Two bosons and an impurity in a one-dimensional trap

Two identical bosons A of mass 1 and an atom B of mass 4 move on a continuous line, each in a harmonic trap with ħ = ω = 1. Pairs repel by gδ(x − x′), with g(AA) = 5 and g(AB) = 2. E is the lowest level of even parity of the internal motion, without the centre of mass's ½.

Bounds are rounded outwards (lower ones down, upper ones up). Gaps come from the printed numbers.

In mass-scaled coordinates this is a plane oscillator, where a pair of reduced mass μ makes a δ line of strength γ = g√μ: 5√(1/2) = 3.5355 for AA and 2√(4/5) = 1.7889 for AB. Each ordering fills a wedge of angle φ, with cos²φ = (1/2) × (4/5)/1² = 2/5 (50.768°) for AAB and cos²φ = (4/5) × (4/5)/4² = 1/25 (78.463°) for ABA. Free levels are 1, 3, 3, 5, 5, 5, 7, 7, …, and hard cores on all three pairs give 1 + 180°/78.463° in ABA, so 1 ≤ E ≤ 3.295.

In the free state with (0, 0) quanta along and across AA, √π V = 3.5355 + 2 × 1.7889 ≈ 7.113, so first order estimates 1 + 7.113/√π = 5.013, beyond even the hard-core value.

Weinstein weakens each line by letting it act on only n Hermite modes. With G their free resolvent, each negative eigenvalue of 1/γ + G(ε) is a level lifted above ε. Take ε = 2.24 and the mode exp(−x²/2), which leaves 1.74 for the motion across. On one line G = Γ(−0.62)/2Γ(−0.12) = 0.2085. Between lines √π G = Σⱼ C(2j, j) 4⁻ʲ cos²ʲφ/(2j + 1 − ε):
AA and AB: −1/1.24 + (1/5)/0.76 + (3/50)/2.76 + (1/50)/4.76 + (7/1000)/6.76 + …, so the whole series gives G = −0.2911
AB and the other AB: −1/1.24 + (1/50)/0.76 + (3/5000)/2.76 + 2.00×10⁻⁵/4.76 + 7.00×10⁻⁷/6.76 + …, so G = −0.4400.
On AA and the normalized sum of the AB modes (whose coupling to AA gains √2), 1/γ + G = [[0.2828 + 0.2085, −0.4117], [−0.4117, 0.5590 + 0.2085 − 0.4400]], with eigenvalues −0.010 and 0.829. Of one free level under 2.24, none can stay, so E ≥ 2.24. At 2.29, [[0.537, −0.372], [−0.372, 0.392]] lifts zero of one, too few.

Rayleigh–Ritz with polynomials in each wedge's polar coordinates gives upper bounds. Gaps are relative to the shift from 1, about 1.60.
n | trial functions | lower | upper | gap | time
1 | 6 | 2.24 | 2.69 | 28% | 70 ms
2 | 15 | 2.565 | 2.598 | 2.1% | 80 ms
4 | 45 | 2.5917 | 2.5970 | 0.33% | 90 ms
8 | 91 | 2.5956 | 2.5970 | 0.088% | 0.13 s
16 | 191 | 2.59659 | 2.59697 | 0.024% | 0.26 s
32 | 305 | 2.59685 | 2.59697 | 0.0075% | 0.56 s
So 2.59685 ≤ E ≤ 2.59697. Eight modes give 2.087 without AA (whose trial ⟨V⟩ is 0.098) and 1.726 without AB (whose trial ⟨V⟩ is 0.465).

The same methods enclose the other low levels of this symmetry.
level | free | bounds (lower at n = 8) | all cores hard
second | 3 | [3.75025, 3.75040] | 1 + 180°/50.768° ≈ 4.546 in AAB
third | 3 | [4.4759, 4.4800] | 3 + 180°/78.463° ≈ 5.294 in ABA
fourth | 5 | [5.68147, 5.68188] | 3 + 180°/50.768° ≈ 6.546 in AAB
fifth | 5 | [6.3717, 6.3779] | 5 + 180°/78.463° ≈ 7.294 in ABA
sixth | 5 | [6.4148, 6.4170] | 1 + 540°/78.463° ≈ 7.882 in ABA

Scaling all couplings:
g(AA), g(AB) | lower at n = 16 | upper
0.5, 0.2 | 1.354272 | 1.354289
2.5, 1 | 2.16667 | 2.16698
10, 4 | 2.91833 | 2.91860
50, 20 | 3.218498 | 3.218579